Freezing one spin at a time: a lower bound for guanine in the Hubbard model

The molecule is C₅H₅N₅O, with the SMILES NC1=NC2=C(N=CN2)C(=O)N1. Its 11 heavy atoms, numbered in that order, have one π orbital each, and the 12 bonds are 1–2–…–8, 9–10, 2–11, 4–8, 5–9 and 9–11. The Hamiltonian is H = −t Σ hᵢⱼ + Σ εᵢnᵢ + U Σ nᵢ↑nᵢ↓, where hᵢⱼ = Σσ (c†ᵢσ cⱼσ + h.c.) hops along a bond. Here t = 1 and U = 2, so energies are in units of t. The site energy εᵢ is −2.5 on nitrogens 1, 8 and 11, −0.5 on nitrogens 3 and 6, −1 on oxygen 10, and 0 elsewhere.

We bound E₀, the lowest energy of this finite lattice model with 14 π electrons, from below using only 11×11 matrices.

Bounds are rounded outwards (lower ones down, upper ones up), unless marked “about”. Gaps and percentages come from the printed numbers.

The Hückel levels are −3.451, −3.232, −2.707, −1.797, −1.473, −1.330, −0.497, 0.783, 0.895, 1.294 and 2.016, so 14 free electrons close a shell below a gap of 1.280. Minimizing the one-body part and the interaction separately gives about −22.97. From above, the best determinant found gives −19.214 and a Lanczos vector of spin 0 over 108,900 determinants gives E₀ ≤ −19.672, a correlation energy of 0.458.

Every multiplet has a state with seven electrons of each spin. Write H = H↑ + H↓, where H↑ has the up spins' one-body terms and half of the interaction. The down electrons don't move in H↑ (a Falicov–Kimball model), so its minimum is found by freezing them on seven atoms, raising those by 1, and filling the lowest seven levels. H↓ has the same minimum. There are 330 patterns, and all were bounded in interval arithmetic in 0.03 s. These are the lowest eight and the highest two. A bond is cut if just one of its ends holds a frozen electron.

frozen on | equivalent patterns | bonds cut | moving electrons there | energy ≥
{2, 3, 4, 5, 6, 7, 9} | 1 | 6 | 3.27 | −11.1472
{2, 4, 5, 6, 7, 9, 10} | 1 | 7 | 3.39 | −11.0016
{2, 3, 4, 5, 7, 9, 10} | 1 | 7 | 3.40 | −10.9795
{2, 4, 5, 6, 7, 9, 11} | 1 | 6 | 3.40 | −10.9788
{2, 4, 5, 6, 7, 8, 9} | 1 | 6 | 3.41 | −10.9704
{2, 3, 4, 5, 7, 9, 11} | 1 | 6 | 3.40 | −10.9631
{2, 3, 4, 5, 7, 8, 9} | 1 | 6 | 3.40 | −10.9617
{1, 2, 4, 5, 6, 7, 9} | 1 | 7 | 3.44 | −10.9289
{1, 3, 6, 7, 8, 10, 11} | 1 | 8 | 4.88 | −9.3760
{1, 3, 5, 6, 8, 10, 11} | 1 | 11 | 4.84 | −9.3426

With {2, 3, 4, 5, 6, 7, 9} frozen, the filled levels are −3.208, −3.051, −2.632, −1.404, −0.771, −0.467 and 0.387, and the next is 1.611. Before rounding, the filled levels add up to the table's first energy, so E₀ ≥ 2×(−11.1472) = −22.2944. That closes 20% of the distance from −22.97 to the upper bound and leaves 573% of the correlation energy.

Nothing yet makes the frozen and the moving electrons share one density, as the two spins do at Sᶻ = 0 in any multiplet. Adding Σ wᵢ(nᵢ↑ − nᵢ↓) to H↑ and subtracting it from H↓ leaves H unchanged, and keeps the halves mirror images. A moving electron now pays wᵢ and a frozen one −wᵢ. The table gives densities per spin and atom for the pattern above, each rounded on its own, and tuned values of w, with w₁ = 0.

atom | frozen | moving | trial state | w
1 | 0 | 0.97 | 0.93 | 0
2 | 1 | 0.31 | 0.44 | −0.53
3 | 1 | 0.66 | 0.62 | −0.25
4 | 1 | 0.40 | 0.48 | −0.45
5 | 1 | 0.54 | 0.54 | −0.38
6 | 1 | 0.64 | 0.60 | −0.26
7 | 1 | 0.41 | 0.49 | −0.45
8 | 0 | 0.93 | 0.85 | −0.07
9 | 1 | 0.32 | 0.45 | −0.52
10 | 0 | 0.92 | 0.74 | −0.12
11 | 0 | 0.92 | 0.86 | −0.06

lowest patterns now | bonds cut | filled levels' sum ≥ | Σw over the pattern | energy ≥
{3, 5, 6, 7, 8, 10, 11} | 8 | −11.4995 | −1.59 | −9.9095
{1, 3, 5, 6, 7, 10, 11} | 9 | −11.4292 | −1.52 | −9.9092
{1, 2, 4, 6, 9, 10, 11} | 7 | −11.8453 | −1.94 | −9.9053
{1, 3, 4, 5, 6, 10, 11} | 8 | −11.4245 | −1.52 | −9.9045
{1, 3, 5, 7, 8, 10, 11} | 11 | −11.2344 | −1.33 | −9.9044
{1, 3, 5, 6, 7, 8, 10} | 7 | −11.4335 | −1.53 | −9.9035

So E₀ ≥ 2×(−9.9095) = −19.8190, and the gap shrinks by 94%, to 32% of the correlation energy. For other electron numbers N the same steps give:

U | N | a lowest pattern at w = 0 | bonds cut | E₀ ≥ | with tuned w | E₀ ≤ (determinant)
2 | 12 | {2, 4, 5, 6, 7, 9} | 8 | −24.394 | −21.060 | −20.341
2 | 16 | {2, 3, 4, 5, 6, 7, 8, 9} | 4 | −17.226 | −16.088 | −15.443